30 strictly correlated electrons in a dome-shaped dot

In the continuous plane, 30 electrons have a density ρ ∝ (1 − r²/4) for r < 2. Pairs at distance d repel with w = 1/d. V is the least mean repulsion of any plan, a joint distribution of the 30 positions with density ρ.

Bounds on V and on integrals are rounded outwards (lower ones down, upper ones up), and percentages come from the printed numbers unless stated otherwise. The tangent's constant term is rounded down.

For a closed-form bound, project each position stereographically to a unit vector X in three dimensions, with r = 0.91 on the equator. Then 1/d = cc′/|X − X′| for c² = 1.82/(0.8281 + r²). By its tangent in |X − X′|² near 1.45², 1/|X − X′| is at least 0.7064 + 0.328 X·X′. The pair sums are squares of Σc and ΣcX less self-terms, and a mean square is at least the squared mean. With ∫ρc ≥ 29.64, ∫ρc² ≤ 30.80 and |∫ρcX| ≥ 0.86, this gives V ≥ ½[0.7064(29.64² − 30.80) + 0.328(0.86² − 30.80)] ≥ 294.

Upper bounds. The mean number N(r) within r is 1, 2, … at r = 0.259, 0.368, 0.453, 0.526, 0.590, 0.650, 0.705, 0.758, 0.808, 0.857, 0.904, 0.950, 0.994, 1.04, 1.08, 1.13, 1.17, 1.21, 1.26, 1.30, 1.35, 1.39, 1.44, 1.49, 1.54, 1.59, 1.65, 1.72, 1.81. Cut ρ into 3000 thin annuli of equal weight, deal them into 100 equally likely configurations, optimize each one's angles and rotate it at random. Placing electrons at N(r) = t, 1 + t, 2 + t, … for 0 < t < 1 gives V ≤ 364.65, the zigzag t, 2 − t, 2 + t, 4 − t, 4 + t, … gives 364.46, and annealing the deal gives 364.15 (28 s).

Lower bounds. Suppose w ≥ g = u(r) + u(r′) + Σ_{l≤L} K_l(r, r′) cos lθ at all radii and mutual angles θ, where each kernel K_l is positive semidefinite. Summed over all pairs and self-pairs, its term is a sum of squared multipole moments, which average at least those of ρ (zero for l > 0). So V ≥ 29∫ρu + ½∬ρρK₀ − ½Σ∫ρK_l(r, r). A semidefinite program finds g in 22 radial splines, and interval arithmetic checks it everywhere, lowering it slightly where needed. Gaps to the best plan are relative to its repulsion:
L | unknowns | V ≥ | gap | time | g at r = r′ = 1.1
0 | 253 | 227.14 | 38% | 6 s | 0.455
1 | 506 | 298.03 | 18% | 7 s | 0.643 + 0.307 cos θ
2 | 759 | 328.91 | 9.7% | 8 s | 0.756 + 0.469 cos θ + 0.168 cos 2θ
3 | 1012 | 344.64 | 5.4% | 10 s | 0.834 + 0.589 cos θ + 0.269 cos 2θ + 0.105 cos 3θ
4 | 1265 | 353.22 | 3.0% | 13 s | 0.893 + 0.681 cos θ + 0.344 cos 2θ + 0.169 cos 3θ + 0.069 cos 4θ
6 | 1771 | 360.83 | 0.91% | 13 s | 0.973 + 0.814 cos θ + 0.461 cos 2θ + 0.268 cos 3θ + 0.151 cos 4θ + 0.077 cos 5θ + 0.029 cos 6θ
8 | 2277 | 363.14 | 0.28% | 17 s | 1.019 + 0.893 cos θ + 0.528 cos 2θ + 0.328 cos 3θ + 0.201 cos 4θ + 0.119 cos 5θ + 0.065 cos 6θ + 0.031 cos 7θ + 0.012 cos 8θ
12 | 3289 | 363.83 | 0.088% | 35 s | 1.049 + 0.947 cos θ + 0.577 cos 2θ + 0.371 cos 3θ + 0.240 cos 4θ + 0.152 cos 5θ + 0.093 cos 6θ + 0.054 cos 7θ + 0.029 cos 8θ + 0.014 cos 9θ + 0.006 cos 10θ + 0.002 cos 11θ
Terms of g under 0.0005 in size are left out.

So 363.83 ≤ V ≤ 364.15. What follows is uncertified. In the best plan, multipole fluctuations account for 2% of the unrounded gap (l = 2), 2% (l = 3), 3% (l = 5), 2% (l = 7) and 2% (l = 8). The rest is any other l, w − g on the plan's pairs, and discretization.

The bound's derivative approximates the Kantorovich potential v = δV/δρ; a trap −v would balance the repulsion. The last three columns are averages over the best plan, for an electron at r and for the count within r:
r | N(r) | ρ | v − v(1.9) | r² × outward force | distance to nearest neighbour | count's variance
0.12 | 0.22 | 4.8 | 17.1 | 0.02 | 0.49 | 0.2
0.2 | 0.60 | 4.7 | 17.0 | 0.12 | 0.47 | 0.2
0.51 | 3.77 | 4.5 | 15.5 | 1.70 | 0.48 | 0.2
0.71 | 7.09 | 4.2 | 14.0 | 4.43 | 0.50 | 0.4
0.87 | 10.28 | 3.9 | 12.4 | 8.00 | 0.51 | 1.4
1 | 13.12 | 3.6 | 11.0 | 11.68 | 0.51 | 0.7
1.2 | 17.71 | 3.1 | 8.49 | 18.73 | 0.54 | 0.3
1.3 | 19.99 | 2.8 | 7.16 | 22.73 | 0.55 | 0.7
1.4 | 22.20 | 2.4 | 5.82 | 26.18 | 0.60 | 1.0
1.6 | 26.11 | 1.7 | 3.26 | 30.68 | 0.67 | 0.3
1.9 | 29.71 | 0.47 | 0 | 33.19 | 0.76 | 0.2

How closely the rounded series for g follow w at r = r′ = 1.1 (rounded and not yet lowered, they can slightly exceed it):
θ | w | L = 1 | L = 2 | L = 4 | L = 12
15° | 3.482 | 0.940 | 1.355 | 2.003 | 2.840
30° | 1.756 | 0.909 | 1.246 | 1.620 | 1.756
45° | 1.188 | 0.860 | 1.088 | 1.186 | 1.184
60° | 0.909 | 0.797 | 0.907 | 0.858 | 0.909
75° | 0.747 | 0.722 | 0.732 | 0.686 | 0.747
90° | 0.643 | 0.643 | 0.588 | 0.618 | 0.642
105° | 0.573 | 0.564 | 0.489 | 0.573 | 0.573
120° | 0.525 | 0.490 | 0.438 | 0.515 | 0.524
150° | 0.471 | 0.377 | 0.434 | 0.441 | 0.470
180° | 0.455 | 0.336 | 0.455 | 0.456 | 0.454

Each program's dual is a relaxed pair distribution. In any plan 30 + 2⟨Σ_{i<j} cos lθ⟩ is a mean square, but these distributions need to keep it nonnegative only for l ≤ L:
l | L = 1 | L = 2 | L = 4 | L = 12 | plan
1 | 0.1 | 0.2 | 0.2 | 0.1 | 0.2
2 | −831 | 0.4 | 0.5 | 1.1 | 1.2
3 | 116 | −815 | 2.7 | 1.0 | 0.6
4 | 873 | 133 | 1.6 | 1.1 | 1.8
5 | −109 | 93 | −737 | 7 | 5
6 | −782 | 830 | 155 | 9 | 8